The spin of seven strongly repelling electrons on an eight-dot piece of the triangular lattice

The dots, with one orbital each, lie on a triangular grid:

   1   2
 3   4   5   6
       7   8

The 13 nearest-neighbour bonds are 1–2, 3–4–5–6, 7–8, 1–3, 1–4, 2–4, 2–5, 4–7, 5–7, 5–8 and 6–8. The Hamiltonian is H = −t Σ hᵢⱼ + U Σ nᵢ↑nᵢ↓, where hᵢⱼ = Σσ (c†ᵢσ cⱼσ + h.c.) hops along a bond. Here t = −1, so energies are in units of |t|.

This finite Hubbard model holds seven electrons, and E(S) is its lowest energy with total spin S. Which spin does the ground state have at large U, and from which U on can that be proved?

Each U that suffices for the proof is rounded up, as are bounds marked ≤, and any U up to which a trial state wins is rounded down. Ratios and percentages come from the printed numbers.

The one-electron levels are −1.93117, −1.82709, −1.33826, −0.80033, 0.18230, 0.20906, 1.95630 and 3.54920. The fully polarized state fills the lowest seven, for an energy of −3.5492 at any U. There is one hole, and the product of the matrix elements −t is positive around every loop, so Nagaoka's theorem puts that state among the lowest at U = ∞. Let T be the hopping, P project on states with no doubly occupied dot, and Q = 1 − P. At U = ∞ only PTP is left.

S | multiplets in P | in Q | lowest of T | lowest of PTP
1/2 | 112 | 2240 | −10.9934 | −3.4220
3/2 | 112 | 1232 | −9.4728 | −3.4766
5/2 | 48 | 168 | −7.4367 | −3.5170
7/2 | 8 | 0 | −3.5492 | −3.5492

The octet wins at U = ∞, and since that state feels no repulsion, its energy E* ≈ −3.5492 is an upper bound at every U. For another spin, let γ be the height of PTP above E*, and κ the depth of T below E*, so that Q(H − E*)Q ≥ U − κ. With B = QTP, the Schur complement shows that this spin lies above E* once U > κ + ‖B(PTP − E*)⁻¹B†‖, and more crudely once U > κ + ‖B‖²/γ. For S = 5/2 the crude value is about 3.8875 + 16.03/0.0322. Keeping all of QHQ gives the exact U at which the spin passes E*. Each value is rounded up and verified (8.0 s in all), and covers every larger U.

S | κ | γ | ‖B‖² | U that suffices: crude | with the resolvent | with all of QHQ
1/2 | 7.4442 | 0.1272 | 27.67 | 225 | 72.2 | 63.8
3/2 | 5.9236 | 0.0726 | 23.49 | 330 | 76.9 | 70
5/2 | 3.8875 | 0.0322 | 16.03 | 502 | 78.8 | 73.9

So the ground state is an octet for every U ≥ 73.9. The crude test asks for 6.8 times that, and the resolvent for 1.07 times. Trial states show where full polarization fails. Moving the top electron to the lowest orbital with its spin reversed gains 3.8875, and costs U times the double occupancy Σ⟨nᵢ↑⟩⟨nᵢ↓⟩ = 2×0.6957×0.0487 + 2×0.8164×0.2343 + 2×0.8043×0.0895 + 2×0.6836×0.1275 ≈ 0.769. A Gutzwiller factor g on the doubly occupied amplitudes trades one for the other.

g | ⟨T⟩ − E* ≤ | double occupancy ≤ | beats E* for U <
1 | −3.8874 | 0.76862 | 5.05
0.7 | −3.7245 | 0.61944 | 6.01
0.5 | −3.2379 | 0.45369 | 7.13
0.3 | −2.0935 | 0.23016 | 9.09
0.2 | −1.2008 | 0.11729 | 10.23
0.1 | −0.1593 | 0.03215 | 4.95
0.05 | 0.3691 | 0.00824 | never

The best state with one reversed spin beats E* up to U = 73.8. The threshold for full polarization therefore lies between 73.8 and 73.9. The table's best Gutzwiller state gets to 14% of the latter. Uncertified values of E(S) − E*, for the spins that depend on U, are:

U | S = 1/2 | S = 3/2 | S = 5/2
2 | −4.818 | −3.875 | −2.560
5 | −2.516 | −2.141 | −1.425
10 | −1.139 | −1.015 | −0.660
20 | −0.399 | −0.352 | −0.237
50 | −0.037 | −0.035 | −0.030
100 | 0.047 | 0.023 | 0.009
200 | 0.087 | 0.048 | 0.021

Other electron numbers N < 8 go the same way.

N | E* | other S | κ | γ | ‖B‖² | U with the resolvent | with all of QHQ
2 | −3.7583 (S = 1) | 0 | 0.1040 | 0.2318 | 15.29 | 4.9 | 1.04
3 | −5.0965 (S = 3/2) | 1/2 | 0.5929 | 0.1969 | 16.67 | 9.81 | 5.99
4 | −5.8969 (S = 2) | 0 | 1.6196 | 0.1907 | 24.41 | 19.8 | 15.2
4 | the same | 1 | 1.1308 | 0.0748 | 17.10 | 21.7 | 17.7
5 | −5.7260 (S = 3/2) | 1/2 | 3.1288 | 0.0312 | 25.08 | 236 | 231
5 | the same | 5/2 | −0.0115 | 0.0115 | 0.00 | 0 | 0
6 | −5.5055 (S = 3) | 0 | 4.6875 | 0.1278 | 26.85 | 46.2 | 39.4
6 | the same | 1 | 4.1496 | 0.1030 | 25.72 | 45.7 | 39.4
6 | the same | 2 | 2.1402 | 0.0579 | 16.83 | 43.7 | 39.3